Three lower bounds compared for a linear-plus-quadratic potential on the half-line

(a) A particle on the half-line x > 0, with ψ(0) = 0, has H = −d²/dx² + V with V = x²/10 + x/4 (ħ²/2m = 1). E₀ is its lowest energy. Bound E₀ by a solvable potential, by a factorization and by Temple's inequality.
(b) As in (a), with V = x²/10 + 2x.

Bounds are rounded outwards (lower ones down, upper ones up), and energy variances are rounded up. Gaps, percentages and ratios of misses come from the rounded numbers as printed.

(a) Writing ψ = xf(x) makes f a radial function in 3 dimensions, with ∇²f = f″ + 2f′/x and weight x².

The isotonic potential V₀ = 25x²/256 − 39/(256x²) has levels eₙ = (5/16)(4n + 21/8). Since
  x²(V − V₀ − 2/5) = 3x⁴/1280 + x³/4 − 2x²/5 + 39/256 = (x − 1)²(3x²/1280 + 163x/640 + 73/3840) + (169/1920)(x − 16/13)² ≥ 0
min–max gives E₀ ≥ 105/128 + 2/5 = 781/640.

For real W(x), integrating ‖f′ + Wf‖² by parts gives H = A†A + U, with A = d/dx + W and U = V + div W − W², where div W = W′ + 2W/x (it is enough to treat f that vanish near x = 0). As A†A ≥ 0, E₀ ≥ inf U, and a number lies under U if the difference can be written with no negative term. With W = bx + a, U = (1/10 − b²)x² + (1/4 − 2ab)x + 3b − a² + 2a/x, and inf U is largest near a = 0.168 and b = 0.316. For W = 5x/16 + 3/16,
  div W = 15/16 + 3/(8x) and W² = 25x²/256 + 15x/128 + 9/256
  U = 3x²/1280 + 17x/128 + 231/256 + 3/(8x)
  x(U − 27/20) = 3x³/1280 + 17x²/128 − 573x/1280 + 3/8 = (x − 5/3)²(3x/1280 + 269/2000) + (49/8000)(x − 10/21)² ≥ 0
so E₀ ≥ 27/20 = 1.35.

Let E₁ be the next level. The isotonic potential V₀ = 25x²/256 − 39/(256x²) has levels eₙ = (5/16)(4n + 21/8). Since
  x²(V − V₀ − 3/8) = 3x⁴/1280 + x³/4 − 3x²/8 + 39/256 = (x − 1)²(3x²/1280 + 163x/640 + 169/1280) + 3x/320 + 13/640 ≥ 0
min–max gives E₁ ≥ 265/128 + 3/8 = 313/128 > 12/5. If E₁ ≥ ρ, then (H − E₀)(H − ρ) ≥ 0, so a state of mean energy η < ρ and variance σ² gives Temple's bounds η − σ²/(ρ − η) ≤ E₀ ≤ η.

For f = φ = e^(−3x/4), (H + 9/16)f = (x²/10 + x/4 + 3/(2x))φ. Averaging over the normalized φ², ⟨xⁿ⁺¹⟩/⟨xⁿ⟩ = 2(n + 3)/3, so ⟨1/x²⟩ = 9/8, ⟨1/x⟩ = 3/4, ⟨x⟩ = 2, ⟨x²⟩ = 16/3, ⟨x³⟩ = 160/9 and ⟨x⁴⟩ = 640/9. Then
  (f, (H + 9/16)f) = ⟨x²/10 + x/4 + 3/(2x)⟩ = 8/15 + 1/2 + 9/8 = 259/120
  ‖(H + 9/16)f‖² = ⟨x⁴/100 + x³/20 + x²/16 + 3x/10 + 3/4 + 9/(4x²)⟩ = 32/45 + 8/9 + 1/3 + 3/5 + 3/4 + 81/32 = 2791/480
so η = −9/16 + 259/120 = 383/240 and σ² = 2791/480 − (259/120)² < 1.16. Thus E₀ ≥ 383/240 − 1.16/(12/5 − 383/240) = 7103/46320 > 0.153.

So 1.350 ≤ E₀ ≤ 1.596, a gap of 17% of the zero-point energy. Numerically (uncertified) E₀ ≈ 1.4204. On the same scale the lower bounds 1.220, 1.350 and 0.153 miss it by 14%, 5.0% and 89%, and the upper by 12%. Here the factorization comes 0.2004/0.0704 ≈ 2.8 times closer than the solvable potential.

(b) The Coulomb potential V₀ = −2/x has levels eₙ = −1/(n + 1)². Since
  x(V − V₀ − 4) = x³/10 + 2x² − 4x + 2 = 2(x − 1)² + x³/10 ≥ 0
min–max gives E₀ ≥ −1 + 4 = 3.

With W = bx + a, U = (1/10 − b²)x² + (2 − 2ab)x + 3b − a² + 2a/x, and inf U is largest near a = 0.724 and b = 0.316. For W = x/4 + 3/4,
  div W = 3/4 + 3/(2x) and W² = x²/16 + 3x/8 + 9/16
  U = 3x²/80 + 13x/8 + 3/16 + 3/(2x)
  x(U − 10/3) = 3x³/80 + 13x²/8 − 151x/48 + 3/2 = (x − 1)²(3x/80 + 239/240) + (169/240)(x − 11/13)² ≥ 0
so E₀ ≥ 10/3 > 3.33.

The Coulomb potential V₀ = −6/x has levels eₙ = −9/(n + 1)². Since
  x(V − V₀ − 36/5) = x³/10 + 2x² − 36x/5 + 6 = (x − 3/2)²(x/10 + 37/80) + (147/80)(x − 23/14)² ≥ 0
min–max gives E₁ ≥ −9/4 + 36/5 = 99/20 > 49/10.

For f = φ = e^(−x), (H + 1)f = (x²/10 + 2x + 2/x)φ. Averaging over the normalized φ², ⟨xⁿ⁺¹⟩/⟨xⁿ⟩ = (n + 3)/2, so ⟨1/x²⟩ = 2, ⟨1/x⟩ = 1, ⟨x⟩ = 3/2, ⟨x²⟩ = 3, ⟨x³⟩ = 15/2 and ⟨x⁴⟩ = 45/2. Then
  (f, (H + 1)f) = ⟨x²/10 + 2x + 2/x⟩ = 3/10 + 3 + 2 = 53/10
  ‖(H + 1)f‖² = ⟨x⁴/100 + 2x³/5 + 4x² + 2x/5 + 8 + 4/x²⟩ = 9/40 + 3 + 12 + 3/5 + 8 + 8 = 1273/40
so η = −1 + 53/10 = 43/10 and σ² = 1273/40 − (53/10)² = 747/200. Thus E₀ ≥ 43/10 − (747/200)/(49/10 − 43/10) = −77/40 > −1.93.

So 3.33 ≤ E₀ ≤ 4.30, a gap of 25% of the zero-point energy. Numerically (uncertified) E₀ ≈ 3.887. On the same scale the lower bounds 3.00, 3.33 and −1.93 miss it by 23%, 14% and 150%, and the upper by 11%. Here the factorization comes 0.887/0.557 ≈ 1.6 times closer than the solvable potential.